Onsager's bound for 56 line charges in a round harmonic trap

56 classical line charges (or point vortices) move in a plane: 12 of kind A (charge q = 1, stiffness s = 1), 2 of kind B (charge q = 1, stiffness s = 3), 2 of kind C (charge q = 1, stiffness s = 4) and 40 of kind D (charge q = 1, stiffness s = 6). A pair at distance r has the energy −qq′ ln r, and the trap gives each particle qsρ²/2, where ρ is its distance from the centre. Enclose the lowest energy E₀.

Bounds are rounded outwards (lower ones down, upper ones up). Percentage gaps come from the printed bounds.

Onsager's idea is to smear each charge over a disc of radius a. By Newton's theorem that can only lower the repulsions, and it adds the self-energy q²(1/8 − ½ ln a). The result is a charged fluid, whose energy is convex in its density, so it can't lie below the fluid's equilibrium.

The fluid. A layer that encloses the charge y balances at ρ² = y/s, and adds (y/2)(1 − ln(y/s)) per unit charge, whose integral is y²(3/8 − ¼ ln(y/s)). Stiffer kinds lie inside, with empty gaps between them.
kind | y | ρ | energy
D | 0 to 40 | 0 to 2.582 | −158.85
C | 40 to 42 | 3.162 to 3.24 | −54.42
B | 42 to 44 | 3.742 to 3.83 | −71.50
A | 44 to 56 | 6.633 to 7.483 | −874.33
The total is −1159.10.

Smearing also raises a particle's trap energy by (1/4)qsa². The two costs are least at a² = q/s, when the disc has the fluid's density, and then total q²(3/8 − ½ ln a). The table uses the unrounded a.
kind | a | cost each | cost in all
A | 1 | 0.375 | 4.50
B | 0.5774 | 0.64965 | 1.30
C | 0.5 | 0.72157 | 1.44
D | 0.4082 | 0.82294 | 32.92
Subtracting 40.16 gives E₀ ≥ −1199.26.

The best of 300 numerical descents gives −1199.26 ≤ E₀ ≤ −1194.56. Its particles lie at these ρ:
kind | fluid | crystal | 2a | median distance to the nearest particle of any kind
A | 6.63–7.48 | 12 at 7.00–7.06 | 2.00 | 3.58
B | 3.74–3.83 | 2 at 3.73 | 1.15 | 1.55
C | 3.16–3.24 | 2 at 3.18 | 1.00 | 1.10
D | 0.00–2.58 | 1 at 0.04, 7 at 0.74–0.92, 13 at 1.44–1.62, 19 at 2.08–2.32 | 0.82 | 0.72

Overlapping discs account for 0.5% of the gap (uncertified, from unrounded values): 73 DD pairs within 0.82, the closest at 0.70. The rest is the smeared crystal's energy above the fluid's. Relative to Σq² = 56, the gap is 8.4%. Other shapes, each at its best size, do no better:
smearing | lower bound | gap
hollow rings | −1201.96 | 13%
Gaussian clouds | −1200.34 | 10%
discs of one radius, 0.459 | −1201.91 | 13%